Vibrational levels v = 0 to 6 of ⁶⁹Ga¹²⁷I

The ¹Σ⁺ state of ⁶⁹Ga¹²⁷I, not rotating, is modelled in cm⁻¹ on the whole line by

H = −0.5435 d²/dx² + V, V = 22510y² − 300y³ + 2400y⁴ − 400y⁵, y = 1 − e⁻ˣ < 1.

Here x = 1.2(r − 2.587) for a bond length r in Å, and the reduced mass 44.666 u gives the kinetic coefficient K = 0.5435. V was fitted to CCSD(T)/def2-TZVPP energies from 2.38 to 2.96 Å (rms error 0.6 cm⁻¹ about its unrounded minimum) and made to keep a single well outside that range; the rounded numbers define H.

Enclose the eigenvalues E₀ < … < E₆. Could a single Morse curve have these 7 levels? All claims are about this model, not about experiment.

Bounds, including derived ones and any figure marked "at least", are rounded outwards (lower ones down, upper ones up). Unless stated otherwise, widths and differences come from the printed numbers.

A lower bound on E₆ from a trial function needs one on E₇ first. The Morse curve M = 22700(y − 0.0003)² − 5 lies under V, since V − M ≈ 4.998 + 13.62y − 190y² − 300y³ + 2400y⁴ − 400y⁵ is never negative for y ≤ 1 (Sturm's theorem). Its levels, 222.0815(v + ½) − 0.5435(v + ½)² − 5, are lower bounds by the min–max principle: E₀ ≥ 105.9, E₁ ≥ 326.8, E₂ ≥ 546.8, E₃ ≥ 765.6, E₄ ≥ 983.3, E₅ ≥ 1200.0, E₆ ≥ 1415.5 and E₇ ≥ 1630.0.

As trial functions take φ_v = exp(−(203.54 − v)x − 204.1e⁻ˣ) L_v^(407.08 − 2v)(408.2e⁻ˣ), with L a Laguerre polynomial. They are the eigenfunctions of a Morse curve close to 22640(y − 0.000294)², and their mean energies ε and variances σ² are rational. Kato's inequalities, ε − σ²/(β − ε) ≤ E_v ≤ ε + σ²/(ε − α) for E_(v−1) ≤ α < ε < β ≤ E_(v+1), pass each level's best bound so far to its neighbour. Going down, the first step is 1418.09581 − 2.6788/(1630.0 − 1418.09581) for E₆. Going up from E₀ ≤ 110.5154, the first step is 330.79484 + 0.8544/220.27944 for E₁.

v | ε | σ² | lower | upper
0 | 110.51539 | 0.4099 | 110.5135 | 110.5154
1 | 330.79484 | 0.8544 | 330.7909 | 330.7988
2 | 550.13642 | 1.042 | 550.1316 | 550.1412
3 | 768.53872 | 1.053 | 768.5338 | 768.5436
4 | 986.00032 | 1.092 | 985.9952 | 986.0054
5 | 1202.51982 | 1.487 | 1202.5129 | 1202.5267
6 | 1418.09581 | 2.6788 | 1418.0831 | 1418.1083

Lehmann's method uses all functions at once: if (H − λ)(H − 1630.0) is negative on a j-dimensional space, at least j levels lie between λ and 1630.0, and as at most 7 lie below that, E_(7−j) > λ. Take exp(−(197.54 + k)x − 204.1e⁻ˣ) for k = 0, …, N − 1, which span φ₀ to φ₆ at N = 7. With Ritz values from above, the widths for some of the levels, in parts per million of the fundamental (220.3 cm⁻¹), are as follows. The first row is the table above, and the others are taken before rounding. Only the first row's time includes optimizing the exponents.

functions | E₀ | E₁ | E₃ | E₄ | E₅ | E₆ | time
one each | 8.6 | 36 | 44 | 46 | 63 | 110 | 700 ms
N = 7 | <0.001 | 0.0030 | 1.5 | 4.7 | 13 | 54 | 9 ms
N = 11 | <0.001 | <0.001 | <0.001 | <0.001 | <0.001 | 0.33 | 9 ms
N = 15 | <0.001 | <0.001 | <0.001 | <0.001 | <0.001 | <0.001 | 20 ms

For v = 3 and 4, ε is provably below E_v (by up to 0.00034), so the mean alone would have been a false upper bound. The best of these enclosures for ⁶⁹Ga¹²⁷I, rounded outwards, are:

v | E_v | E_v − 2E_(v−1) + E_(v−2)
0 | [110.51386, 110.51387] | –
1 | [330.79405, 330.79406] | –
2 | [550.13636, 550.13637] | [−0.93790, −0.93786]
3 | [768.53906, 768.53907] | [−0.93963, −0.93959]
4 | [986.00044, 986.00045] | [−0.94134, −0.94130]
5 | [1202.51883, 1202.51884] | [−0.94301, −0.94297]
6 | [1418.09256, 1418.09257] | [−0.94468, −0.94464]

A Morse spectrum has equal second differences, so these levels are not one. Extrapolating it from the lowest three gives 15E₂ − 24E₁ + 10E₀ for v = 6. That lies in [1418.12656, 1418.12705], and is too high by at least 0.033 cm⁻¹.

Gaps and ratios use the printed bounds unless stated. Intermediate decimals and uncertified values are each rounded from full precision.